Counting the bound states of a Morse-like well

(a) A particle on the line has H = −d²/dx² + V with V = (1/2)e^(−4x) + e^(−2x) − 2e^(−x) (ħ²/2m = 1). How many levels E₀ < E₁ < … lie below the continuum? Also enclose the highest of them.
(b) As in (a), with V = e^(−4x) + e^(−2x) − 2e^(−x).

Bounds are rounded outwards (lower ones down, upper ones up). Gaps and percentages come from the rounded numbers as printed.

(a) Put y = e^(−x) > 0, so that y′ = −y and V = y⁴/2 + y² − 2y. The continuum starts at 0, which is also the min–max value of any level that doesn't exist.

The Morse potential V₀ = 4y² − 6y has levels eₙ = −(1 − n)² for n < 1, and a continuum from 0. Since
  V − V₀ = y⁴/2 − 3y² + 4y = y(y − 3/2)²(y/2 + 3/2) + 3y²/8 + 5y/8 ≥ 0
min–max gives E₁ ≥ 0. So there is at most one level.

Take ψ = φ = y^(1/3) e^(−5y/3), so that ψ′/φ = 5y/3 − 1/3. Averaging over the normalized φ², ⟨yⁿ⁺¹⟩/⟨yⁿ⟩ = (3n + 2)/10, so ⟨y⟩ = 1/5, ⟨y²⟩ = 1/10 and ⟨y⁴⟩ = 11/125. Then
  kinetic = ⟨25y²/9 − 10y/9 + 1/9⟩ = 5/18 − 2/9 + 1/9 = 1/6
  potential = ⟨y⁴/2 + y² − 2y⟩ = 11/250 + 1/10 − 2/5 = −32/125
and E₀ ≤ 1/6 − 32/125 = −67/750 < −0.0893. That is below 0, so the count is exactly one.

For real W(x), integrating ‖ψ′ + Wψ‖² by parts gives H = A†A + U, with A = d/dx + W and U = V + W′ − W². As A†A ≥ 0, E₀ ≥ inf U, and a number lies under U if the difference can be written with no negative term. With W = by + a, U = y⁴/2 + (1 − b²)y² − (2ab + b + 2)y − a², and inf U is largest near a = 0.389 and b = −1.30. For W = 2/5 − 7y/5,
  W′ = 7y/5 and W² = 49y²/25 − 28y/25 + 4/25
  U = y⁴/2 − 24y²/25 + 13y/25 − 4/25
  U + 1/6 = y⁴/2 − 24y²/25 + 13y/25 + 1/150 = y(y − 4/5)²(y/2 + 4/5) + y/125 + 1/150 ≥ 0
so E₀ ≥ −1/6 > −0.1667.

So −0.1667 ≤ E₀ ≤ −0.0893, a gap of 82% of its binding energy. Numerically (uncertified) E₀ ≈ −0.09416. On the same scale the lower bound misses it by 77%, and the upper by 5.2%.

(b) Put y = e^(−x) > 0, so that y′ = −y and V = y⁴ + y² − 2y.

The Morse potential V₀ = 4y² − 6y has levels eₙ = −(1 − n)² for n < 1, and a continuum from 0. Since
  V − V₀ = y⁴ − 3y² + 4y = y(y − 1)²(y + 2) + 2y ≥ 0
min–max gives E₁ ≥ 0. So there is at most one level.

Take ψ = (1 + 5y/3)φ with φ = y^(1/4) e^(−5y/2), so that ψ′/φ = 25y²/6 + 5y/12 − 1/4. Averaging over the normalized φ², ⟨yⁿ⁺¹⟩/⟨yⁿ⟩ = (2n + 1)/10, so ⟨y⟩ = 1/10, ⟨y²⟩ = 3/100, ⟨y³⟩ = 3/200, ⟨y⁴⟩ = 21/2000, ⟨y⁵⟩ = 189/20000 and ⟨y⁶⟩ = 2079/200000. Then
  norm = ⟨25y²/9 + 10y/3 + 1⟩ = 1/12 + 1/3 + 1 = 17/12
  kinetic = ⟨625y⁴/36 + 125y³/36 − 275y²/144 − 5y/24 + 1/16⟩ = 35/192 + 5/96 − 11/192 − 1/48 + 1/16 = 7/32
  potential = ⟨25y⁶/9 + 10y⁵/3 + 34y⁴/9 − 20y³/9 − 17y²/3 − 2y⟩ = 231/8000 + 63/2000 + 119/3000 − 1/30 − 17/100 − 1/5 = −7279/24000
and E₀ ≤ (7/32 − 7279/24000)/(17/12) = −2029/34000 < −0.0596. That is below 0, so the count is exactly one.

With W = ky² + by + a, U = (1 − k²)y⁴ − 2bky³ + (−2ak − b² − 2k + 1)y² − (2ab + b + 2)y − a², and inf U is largest near a = 0.251, b = −1.26 and k = −0.523. For W = −y²/2 − 63y/50 + 1/4,
  W′ = y² + 63y/50 and W² = y⁴/4 + 63y³/50 + 836y²/625 − 63y/100 + 1/16
  U = 3y⁴/4 − 63y³/50 + 414y²/625 − 11y/100 − 1/16
  U + 137/2000 = (3/4)(y² − 21y/25 + 1/12)² + (3/380)(y − 19/60)² + 29y²/95000 ≥ 0
so E₀ ≥ −137/2000 = −0.0685.

So −0.0685 ≤ E₀ ≤ −0.0596, a gap of 15% of its binding energy. Numerically (uncertified) E₀ ≈ −0.06090. On the same scale the lower bound misses it by 12%, and the upper by 2.1%.